Two-dimensional C₂¹¹⁺ at a bond length of 0.2, odd in x: a lower bound from the local energy, built term by term

An electron moves in the xz plane around two fixed nuclei on the z axis: A, of charge 6, at z = −0.1, and B, of charge 6, at z = 0.1. Its distances are a from A and b from B. E is the lowest level that is odd in x. In atomic units, without the constant Coulomb energy between A and B,
  H = −∇²/2 + V, with V = −6/a − 6/b.
A large variational calculation gives E ≈ −27.1829 (computed), and the continuum for this symmetry starts at 0. The task is to prove a lower bound without a basis set.

The configurations are |a − b| ≤ 0.2 ≤ a + b. Let c = (a² + b² − 0.04)/(2ab), the cosine of the angle between the directions to A and B. The lowest state is unique and has no nodes beyond those that its symmetry forces, so it is χ times a function of a and b that is symmetric in a and b, where χ = x. As ∇²χ = 0, ∇²(χf) = χΔf, where Δf = ∇²f + 2∇χ·∇f/χ. Then
  |∇a|² = 1, |∇b|² = 1, ∇a·∇b = c, Δa = 3/a, Δb = 3/b.

The local energy of φ = χ exp(−S) is
  W = Hφ/φ = V + ΔS/2 − |∇S|²/2.
For any state ψ of this form, integration by parts gives ⟨ψ|H − W|ψ⟩ = ∫|∇ψ − ψ∇φ/φ|²/2 ≥ 0, so E ≥ inf W (Barta's inequality). Here S must be finite inside the region. It may have cusps, but no kink across a line, which would add a delta function to W. W is concave in the coefficients of S, so optimizing them is a convex problem with one constraint for each configuration, and only a few constraints are active. Adding a multiple of f to S changes W at the rate Δf/2 − ∇S·∇f. It can raise the best bound by at most its coefficient times the sum of these rates, weighted by the active constraints' Lagrange multipliers. Limits are for ε → 0⁺. Where W diverges, the constraint is that its leading coefficient is not negative, and the rates are those of that coefficient. The rates use the printed coefficients. Multipliers and optimized values are only computed. The multipliers add up to 1, apart from those where W diverges, and negligible ones are left out. “Proved” means that W ≥ the bound, with its denominators cleared, was verified rigorously for all configurations by Bernstein subdivision. Proved bounds are rounded down, and the gaps and their percentages come from the bounds and E as printed.

Start with S = α(a + b), for which
  W = 3(α − 4)/(2a) + 3(α − 4)/(2b) − α² − α²c.
With α = 4, E ≥ −32 is proved, which leaves a gap of 4.8 to the computed E.
At the optimum, the active constraints are:
  (1) a = 0.7, b = 0.5 (on the axis, on the side of B): W = −2α² + 36α/7 − 144/7, multiplier 1
  (2) a = 0.2 + ε, b = ε (at B): εW → 3α/2 − 6, multiplier 7.2
Constraint (1) lies on a = 0.2 + b, where
  W = 3(α − 4)/(2b) − 2α² + 15(α − 4)/(2(1 + 5b)).

Each new term comes from a scan of simple ones, with constants sized from the variational wave function. Every candidate in turn is added, with all the coefficients roughly optimized, and one is picked by how much of the gap it closes, with a penalty for a long Δf. The other candidates shown are sampled afterwards, favouring those that gain, but leaving out any that beat it or nearly tie. Pairs of the candidates shown are tried too, though some may be skipped. A pair is kept only if it looks clearly better than those tried that include the term picked and have no tiny coefficient. The search also tries dropping a term that it added earlier, or changing any constant in it. These tries are reported only when they are adopted.

Round 1. About 35 candidates are tried for a term βf, including these:
  f = ab/(a + b), Δf = −(2ab − 75a⁴ − 75a³b − 75ab³ − 75b⁴)/(25ab(a + b)³).
  f = (a − b)²/(0.03 + (a − b)²), Δf = 72(1 − 200a² + 400ab − 200b²)/(ab(3 + 100a² − 200ab + 100b²)³).
  f = ab/(0.2 + a + b), Δf = −(1 − 100a² + 50ab − 100b² − 375a³ − 375b³)/(5ab(1 + 5a + 5b)²).
  f = ln(0.3 + a) + ln(0.3 + b), Δf = 3/(a(0.3 + a)) − 1/(0.3 + a)² + 3/(b(0.3 + b)) − 1/(0.3 + b)².
With all the coefficients optimized again:
  f | rates at (1), (2) | weighted sum | best β | bound
  ab/(a + b) | −2.7, 1.5 | 8.1 | 3.3 | −29.2
  (a − b)²/(0.03 + (a − b)²) | −2.1, −3.7 | −29 | −0.14 | −29.7
  ab/(0.2 + a + b) | −2.7, 0.75 | 2.7 | 3.9 | −28.6
  ln(0.3 + a) + ln(0.3 + b) | −13, 5 | 23 | no gain (meaning under about 1% of what is left to gain)
Keep ab/(0.2 + a + b), so that S = α(a + b) + βab/(0.2 + a + b).
With β = 4 and α = 2.63, E ≥ −28.66 is proved, which leaves a gap of 1.5.
At the optimum, the active constraints are:
  (1) a = 0.4, b = 0.2 (on the axis, on the side of B): W = −2α² − αβ − β²/8 + 45α/4 + 105β/32 − 45, multiplier 0.9
  (2) a = 0.1, b = 0.1 (between A and B, in the midplane): W = 30α + 25β/8 − 120, multiplier 0.1

Round 2. About 35 candidates are tried for a term γf, including these:
  f = (a − b)⁶, Δf = 18(a − b)⁵/a − 18(a − b)⁵/b + 60(1 − c)(a − b)⁴.
  f = ab/(a + b).
  f = 1/(a² + b²), Δf = −8/(25(a² + b²)³).
  f = ab/(0.1 + ab), Δf = −2(1 − 100a² − 10ab − 100b²)/(5ab(1 + 10ab)³).
  f = a² + b², Δf = 16. It makes ε²W → −8γ² at a = 1/ε + 0.2, b = 1/ε, so γ = 0.
With all the coefficients optimized again:
  f | rates at (1), (2) | weighted sum | best γ | bound
  (a − b)⁶ | −0.0072, 0 | −0.0065 | −190 | −28.09
  ab/(a + b) | −0.47, 2.5 | −0.17 | −1.3 | −28.43
  1/(a² + b²) | 200, −20000 | −1800 | −0.00073 | −28.19
  ab/(0.1 + ab) | −5.0, 17 | −2.8 | −0.12 | −28.31
Keep (a − b)⁶, so that S = α(a + b) + βab/(0.2 + a + b) + γ(a − b)⁶.
With γ = −200, β = 3.6 and α = 2.7, E ≥ −28.12 is proved, which leaves a gap of 0.94.
At the optimum, the active constraints are:
  (1) a = 0.364, b = 0.205 (on the side of B): multiplier 0.93
  (2) a = 0.1, b = 0.1 (between A and B, in the midplane): W = 30α + 25β/8 − 120, multiplier 0.07

Round 3. About 30 candidates are tried for a term δf, including these:
  f = ab, Δf = 3a/b + 3b/a + 2c. It makes ε²W → −2δ² at a = 1/ε + 0.2, b = 1/ε, so δ = 0.
  f = (a − b)²/(0.01 + (a − b)²), Δf = 8(1 + 20a − 20b)(1 − 20a + 20b)/(ab(1 + 100a² − 200ab + 100b²)³).
  f = 1/(a² + b²).
  f = ab/(0.1 + ab).
  f = ln(a² + b²), Δf = 16/(a² + b²) − 4a²/(a² + b²)² − 4b²/(a² + b²)² − 8abc/(a² + b²)².
Two more from the sample are left out, because their weighted sums of rates are unreliable.
With all the coefficients optimized again:
  f | rates at (1), (2) | weighted sum | best δ | bound
  (a − b)²/(0.01 + (a − b)²) | −11, 400 | 18 | 0.0023 | −28.06
  1/(a² + b²) | 220, −20000 | −1200 | −0.00047 | −27.88
  ab/(0.1 + ab) | −4.1, 17 | −2.6 | −0.10 | −27.85
  ln(a² + b²) | −19, 400 | 10 | 0.027 | −27.90
Keep ab/(0.1 + ab), so that S = α(a + b) + βab/(0.2 + a + b) + γ(a − b)⁶ + δab/(0.1 + ab).
With δ = −0.1, γ = −200, β = 3.78 and α = 2.733, E ≥ −27.86 is proved, which leaves a gap of 0.68.
At the optimum, the active constraints are:
  (1) a = 0.32, b = 0.163 (on the side of B): multiplier 0.65
  (2) a = 0.69, b = 0.51 (on the side of B): multiplier 0.28
  (3) a = 0.1, b = 0.1 (between A and B, in the midplane): W = 30α + 25β/8 + 2000δ/121 − 120, multiplier 0.07

Round 4. About 30 candidates are tried for a term ηf, including these:
  f = ln(1 + a² + b²), Δf = 4(101 + 50a² + 50b²)/(25(1 + a² + b²)²).
  f = a²/(1 + a) + b²/(1 + b), Δf = 8/(1 + a) − 7a/(1 + a)² + 2a²/(1 + a)³ + 8/(1 + b) − 7b/(1 + b)² + 2b²/(1 + b)³.
  f = a² + b². It makes ε²W → −8η² at a = 1/ε + 0.2, b = 1/ε, so η = 0.
  f = a²/(0.05 + a²) + b²/(0.05 + b²), Δf = 8/(0.05 + a²) − 16a²/(0.05 + a²)² + 8a⁴/(0.05 + a²)³ + 8/(0.05 + b²) − 16b²/(0.05 + b²)² + 8b⁴/(0.05 + b²)³.
With all the coefficients optimized again:
  f | rates at (1), (2), (3) | weighted sum | best η | bound
  ln(1 + a² + b²) | 1.1, −6.4, 7.8 | −0.53 | −0.073 | −27.82
  a²/(1 + a) + b²/(1 + b) | 0.97, −5.2, 6.7 | −0.36 | −0.52 | −27.71
  a²/(0.05 + a²) + b²/(0.05 + b²) | −2.3, −5.3, 93 | 3.5 | 0.074 | −27.62
Keep a²/(0.05 + a²) + b²/(0.05 + b²), so that S = α(a + b) + βab/(0.2 + a + b) + γ(a − b)⁶ + δab/(0.1 + ab) + η(a²/(0.05 + a²) + b²/(0.05 + b²)).
With η = 0.073, δ = −0.26, γ = −70, β = 4.6 and α = 2.518, E ≥ −27.64 is proved, which leaves a gap of 0.46.

In all, S = 2.518(a + b) + 4.6ab/(0.2 + a + b) − 70(a − b)⁶ − 0.26ab/(0.1 + ab) + 0.073(a²/(0.05 + a²) + b²/(0.05 + b²))
gives E ≥ −27.64. The gap is 9.5% of the first one, and 1.7% of the binding energy. Optimized, all the terms give −27.62, and leaving out one that was added earlier would give:
  without ab/(0.2 + a + b): −29.2
  without (a − b)⁶: −27.77
  without ab/(0.1 + ab): −28.00